Ground-state phase diagram of the lattice gas on the chain

The infinite chain has a site at every integer x, and R is the distance between two sites. Each site has an occupation n = 0 or 1, and H = Σ V nᵢnⱼ + Σ Y nᵢnⱼnₖnₗ − Σ μ nᵢ, counting each pair once, with couplings labelled by symmetry class. Y acts on every image of the straight row −1, 0, 1, 2 (1 per site).

class | R² | example | pairs per site
1 | 1 | 0 to 1 | 1
3 | 9 | 0 to 3 | 1

Bound the ground-state energy per site, E₀, for all real V₁, V₃, Y and μ.

With spatial averages θ = ⟨n⟩, P = ⟨nᵢnⱼ⟩ and U = ⟨nᵢnⱼnₖnₗ⟩, the energy per site is E = −μθ + V₁P₁ + V₃P₃ + YU. An inequality that holds in every state of a small cluster can be averaged over all the cluster's symmetry images. That makes it a linear constraint on these moments in any configuration, periodic or not. Below, a, b, c, … are the values on a cluster's sites, in order, and brackets give the classes of their pairs.

On the pair a at 0, b at 3 [in class 3], L₁ = ⟨a(1−b)⟩ = θ − P₃ ≥ 0.
On the sites of L₁, L₂ = ⟨(1−a)(1−b)⟩ = 1 − 2θ + P₃ ≥ 0.
On the pair 0, 1 [in class 1], L₃ = ⟨(1−a)(1−b)⟩ = 1 − 2θ + P₁ ≥ 0.
On the straight row a at −1, b at 0, c at 1, d at 2 [ad in class 3; abcd in U], L₄ = ⟨abd(1−c) + ad(1−b)⟩ = P₃ − U ≥ 0.
On the straight row a at −1, b at 0, c at 1, d at 2 [ab, cd in class 1; abcd in U], ⟨cd(1−b) + ab(1−d) + abd(1−c) + bcd(1−a)⟩ = 2P₁ − 2U, so L₅ = P₁ − U ≥ 0.
On the straight row a at −1, b at 0, c at 1, d at 2 [ab, bc, cd in class 1; abcd in U], L₆ = ⟨c(1−b)(1−d) + bc(1−a)(1−d) + b(1−a)(1−c)⟩ = 2θ − 3P₁ + U ≥ 0.
On the straight row a at −1, b at 0, c at 1, d at 2 [ab, cd in class 1; ad in 3; abcd in U], L₇ = ⟨a(1−b)(1−d) + ad(1−b)(1−c) + d(1−a)(1−c)⟩ = 2θ − 2P₁ − P₃ + U ≥ 0.
On the straight row a at −1, b at 0, c at 1, d at 2 [ab, bc, cd in 1; ad in 3; abcd in U], L₈ = ⟨(1−b)(1−c)(1−d) + ab(1−d) + bcd(1−a) + d(1−a)(1−b)⟩ = 1 − 2θ + 3P₁ − P₃ − U ≥ 0.

These, with the obvious U ≥ 0, enclose a polytope with 7 vertices. As E is linear, its least value at a vertex bounds E₀ from below.

vertex | k with Lₖ = 0 | θ | P₁ | P₃ | U | E
I | 1, 2, 3, 4, 5, 6, 7, 8 | 1 | 1 | 1 | 1 | V₁ + V₃ + Y − μ
II | 1, 4, 5, 6, 7 | 0 | 0 | 0 | 0 | 0
III | 2, 3, 4, 5, 8 | 1/2 | 0 | 0 | 0 | −μ/2
IV | 1, 3, 7, 8 | 2/3 | 1/3 | 2/3 | 0 | (V₁ + 2V₃ − 2μ)/3
V | 1, 5, 8 | 1/3 | 0 | 1/3 | 0 | (V₃ − μ)/3
VI | 2, 3, 6, 7 | 3/4 | 1/2 | 1/2 | 0 | (2V₁ + 2V₃ − 3μ)/4
VII | 2, 4, 6 | 1/2 | 1/3 | 0 | 0 | (2V₁ − 3μ)/6

Periodic structures realize these:
I: the full lattice.
II: the empty lattice.
III: particles only where x ≡ 0 mod 2 (2-site cell).
IV: vacancies only where x ≡ 0 mod 3 (3-site cell).
V: particles only where x ≡ 0 mod 3 (3-site cell).
VI: vacancies only where x ≡ 0 mod 4 (4-site cell).
VII: particles only where x ≡ 0, 1, 2 mod 6 (6-site cell).

As all 7 are realized, the bound is always exact. A realized vertex is a ground state wherever no adjacent vertex (in brackets) is lower, for example:
V: 3V₁ + 2V₃ + 3Y ≥ 2μ (I), μ ≥ V₃ (II), 2V₃ + μ ≤ 0 (III), V₁ + V₃ ≥ μ (IV).
VI: 2V₁ + 2V₃ + 4Y ≥ μ (I), 3μ ≥ 2V₁ + 2V₃ (II), μ ≥ 2V₁ + 2V₃ (III), 2V₃ + μ ≥ 2V₁ (IV), 3μ ≥ 2V₁ + 6V₃ (VII).
VII: 4V₁ + 6V₃ + 6Y ≥ 3μ (I), 3μ ≥ 2V₁ (II), V₁ ≤ 0 (III), 2V₁ + 6V₃ ≥ 3μ (VI).

The last table starts from the box in which each moment has its own range, and admits the Lₖ by cluster size. It counts the region's vertices and those that a structure realizes. The searches whose results were kept took 0.03 s, with candidate clusters and inequalities already listed.

inequalities | vertices | realized | relative volume
none | 16 | 2 | 108
up to 2 sites | 12 | 3 | 22.5
up to 4 sites | 7 | 7 | 1.00